CH₃ torsion in 3-methylpyridine: the A–E splitting

The CH₃ group of 3-methylpyridine (SMILES Cc1cccnc1) turns about its C–C bond. In cm⁻¹, on 2π-periodic functions,

H = −5.49 d²/dφ² + V, V = 67(1 − cos 3φ)/2 − 11(1 − cos 6φ)/2.

V was fitted to MP2/def2-TZVP energies along a relaxed scan, and F = 5.49 comes from the reduced moment of inertia; the rounded numbers define H.

H mixes the waves exp(imφ) only within a class of m modulo 3. Let E_A and E_E be the lowest levels for m ≡ 0 and m ≡ 1, and bound δ = E_E − E_A. All claims are about this model, not about experiment.

Bounds, including derived ones, are rounded outwards (lower ones down, upper ones up). Widths, ratios and the difference of two Ritz values come from the printed numbers.

With c = cos 3φ, V = 22.5 − 33.5c + 11c² ≥ 0. The positive function exp(bc) has local energy Hψ/ψ = V + 49.41(bc − b²(1 − c²)). At b = 0.34 that is 16.7882 − 16.7006c + 16.7118c², least at c = 0.500, so by Barta's inequality both levels are at least 12.61.

In plane waves the diagonal is 5.49m² + 28, and m is coupled to m ± 3 by −16.75 and to m ± 6 by 2.75. For E_E keep the 3 waves m = −2, 1, 4, whose diagonal entries are 49.96, 33.49, 115.84. The lowest eigenvector of this block is about (0.490, 0.861, 0.138), and gives E_E ≤ 21.277.

Since V ≥ 0 and E_E ≤ 21.3, on the omitted waves H − E_E is at least the diagonal matrix 5.49m² − 21.3, which is 115.95 at m = −5, 247.71 at m = 7, 330.06 at m = −8 and 527.7 at m = 10, and larger beyond. Eliminating them (a Schur complement) therefore takes at most Σₘ H_am H_mb/(5.49m² − 21.3) from the block, as a matrix in a and b. The corners lose 16.75²/115.95 + 2.75²/330.06 = 2.4426 at m = −2 and 16.75²/247.71 + 2.75²/527.7 = 1.1470 at m = 4; the off-diagonal entries beside them lose −0.397 and −0.186, and the diagonal loses 0.0958 at m = 1. With 20.958 subtracted from its diagonal, the lowered block has the positive pivots 26.56, 2.368, 0.054. So E_E ≥ 20.958.

Keeping more waves of least |m| in each class gives:

waves | E_A | E_E | δ | width/final δ | time
1 | [1, 28] | ≤ 33.5 | no bound | – | 2 ms
3 | [18.8124, 18.8481] | [20.958, 21.277] | [2.10, 2.47] | 0.17 | 7 ms
5 | [18.8179, 18.8195] | [21.0275, 21.0293] | [2.2080, 2.2114] | 0.0015 | 10 ms
7 | [18.817993, 18.817999] | [21.027620, 21.027655] | [2.209621, 2.209662] | 1.9×10⁻⁵ | 30 ms

With 1 wave the omitted floor, 21.96 at |m| = 2, is not above the rounded upper bound 33.5, so E_E has no Schur bound. Barta's bound misses E_A by 6.2, or 2.8 times δ, and the Schur bound overtakes it with 3 waves. The two levels' brackets separate with 3 waves. The difference of two Ritz values is no bound: with 1 wave it is 5.5. For 3-methylpyridine the splitting is 66.242 to 66.245 GHz, 0.402 of the free rotor's value 5.49 cm⁻¹.

Changing one thing at a time:

change | waves | E_A | δ | lower end/2.209621
CD₃ (F = 2.85) | 9 | [14.366, 14.367] | [0.3889, 0.3890] | 0.176
CT₃ (F = 1.97) | 9 | [12.000, 12.001] | [0.1100, 0.1101] | 0.0498
cos 6φ term dropped | 7 | [23.786, 23.787] | [2.08375, 2.08377] | 0.943
coefficient 67 lowered to 57 | 7 | [16.115, 16.116] | [2.667, 2.668] | 1.21
coefficient 67 raised to 77 | 7 | [21.301, 21.302] | [1.826, 1.827] | 0.826

Without the term in cos 6φ H is Mathieu's operator with q = 67/49.41 ≈ 1.35600. The deep-well formula 296.46·√(2/π)·q^(3/4)·exp(−4√q) gives 2.820, which is 1.35 times the certified 2.08375.

Gaps and ratios use the printed bounds unless stated. Intermediate decimals and uncertified values are each rounded from full precision. The final splitting is the row with 7 waves.